Weighted Anderson clusters for a spin-½ Heisenberg strip with three sites, one triangle and one pentagon per cell

Each cell n ∈ ℤ has spins aₙ, bₙ and cₙ of length ½ (ħ = 1), and

H = Σₙ [aₙ·bₙ + aₙ·aₙ₊₁ + aₙ·bₙ₊₁ + 1.5 bₙ·cₙ + cₙ·aₙ₊₂].

Bound the ground-state energy per cell, e, by sharing each coupling among its copies in a finite cluster, equally and then optimally.

Gaps come from the printed, rounded bounds.

If the translates of K add up to H, then e is at least K's lowest level. All bounds are verified and rounded outwards. On the consecutive sites c₁, a₂, b₂, c₂, a₃, b₃ (written c₁…b₃), equal shares give

K = (1/2) (a₂·b₂ + a₃·b₃) + a₂·a₃ + a₂·b₃ + (3/2) b₂·c₂ + c₁·a₃.

The sectors of K begin at −2.682 for total spin 0 (5 multiplets), −2.056 for 1 (9), −0.561 for 2 (5) and 1.375 for 3 (1). So e ≥ −2.682.

The lowest multiplet has ⟨a₂·b₂⟩ = −0.08 and ⟨a₃·b₃⟩ = 0.13. To first order, moving part of a positive coupling to a copy with a higher mean raises the level. Optimizing and rounding gives

K = a₃·b₃ + a₂·a₃ + a₂·b₃ + 1.5 b₂·c₂ + c₁·a₃.

The sectors of K begin at −2.625 for total spin 0, −2.125 for 1, −0.625 for 2 and 1.375 for 3. So e ≥ −2.625.

Matrix-product states of bond dimension χ give e ≤ −1.452 (χ = 2), −1.657 (χ = 4), −1.690 (χ = 8), −1.710 (χ = 16), −1.717 (χ = 32) and −1.719 (χ = 48). For 11 of the 23 clusters tried, picked by their results, the table has the lower bound with equal shares, that level's total spin, and the bound with optimized shares. A gap is the distance to −1.719 as a fraction of |e| ≈ 1.719.

cluster | spins | states | equal shares | total spin | gap | optimized | gap | time
c₁…b₃ | 6 | 64 | −2.682 | 0 | 56% | −2.625 | 53% | 0.03 s
a₁…a₃ | 7 | 128 | −2.103 | ½ | 22% | −1.987 | 16% | 0.03 s
a₁…b₃ | 8 | 256 | −2.160 | 0 | 26% | −1.935 | 13% | 0.08 s
c₁…b₄ | 9 | 512 | −2.025 | ½ | 18% | −1.894 | 10% | 0.1 s
b₁…b₄ | 10 | 1024 | −2.021 | 0 | 18% | −1.876 | 9.1% | 0.2 s
a₁…b₄ | 11 | 2048 | −1.924 | ½ | 12% | −1.846 | 7.4% | 0.4 s
b₁…c₄ | 11 | 2048 | −1.938 | ½ | 13% | −1.856 | 8.0% | 0.3 s
c₁…a₅ | 11 | 2048 | −1.975 | ½ | 15% | −1.854 | 7.9% | 0.3 s
a₁…c₄ | 12 | 4096 | −1.943 | 0 | 13% | −1.837 | 6.9% | 0.6 s
c₁…c₅ | 13 | 8192 | −1.924 | ½ | 12% | −1.822 | 6.0% | 0.9 s
a₁…b₅ | 14 | 16384 | −1.885 | 0 | 9.7% | −1.780 | 3.5% | 3 s

So −1.780 ≤ e ≤ −1.719. The lower bound comes from the row a₁…b₅, by a separate certificate that is not printed. Optimized, b₁…b₄ already beats the −1.885 of 14 spins with equal shares. On a₁…b₄ optimizing gains 0.078. With the rest kept equal, reweighting aₙ·bₙ, aₙ·aₙ₊₁, aₙ·bₙ₊₁ and cₙ·aₙ₊₂ alone recovers 92% of the unrounded gain; bₙ·cₙ alone, 48% (separate gains need not add up).

On a₁…b₅, the rounded shares below, listed from left to right, prove e ≥ −1.782. This cluster's −1.780 in the table above uses the shares before rounding. At the optimum, some state of the lowest level gives all copies of a term one mean. The means are uncertified.

term | copies' means at equal shares | new shares | common mean at the optimum | trial state
aₙ·bₙ | −0.24, 0.03, −0.27, −0.03, −0.31 | 0.09, 0.39, 0.22, 0.19, 0.11 | 0.003 | 0.028
aₙ·aₙ₊₁ | −0.61, 0.01, −0.36, 0.08 | 0.15, 0.2, 0.38, 0.27 | −0.298 | −0.350
aₙ·bₙ₊₁ | −0.07, −0.27, −0.10, −0.45 | 0.38, 0.19, 0.22, 0.21 | −0.265 | −0.192
bₙ·cₙ | −0.57, −0.66, −0.43, −0.73 | 0.14, 0.91, 0.36, 0.09 | −0.620 | −0.666
cₙ·aₙ₊₂ | −0.35, −0.27, −0.53 | 0.22, 0.59, 0.19 | −0.289 | −0.206

Periodic rings have the uncertified energies per cell −1.5437 for 3 cells (above [−1.780, −1.719]), −1.8116 for 4 (below) and −1.6842 for 5 (above).

With coupling J on aₙ·bₙ, aₙ·aₙ₊₁, aₙ·bₙ₊₁ and cₙ·aₙ₊₂, the cluster c₁…b₃ has these rounded best shares. The upper bounds use χ ≤ 16.

J | equal-share bound | shares of aₙ·bₙ | e ≥ | e ≤
0.25 | −1.511 | 0, 0.25 | −1.5 | −1.247
0.5 | −1.900 | 0, 0.5 | −1.875 | −1.387
1.5 | −3.470 | 0, 1.5 | −3.375 | −2.107
2 | −4.260 | 0, 2 | −4.125 | −2.604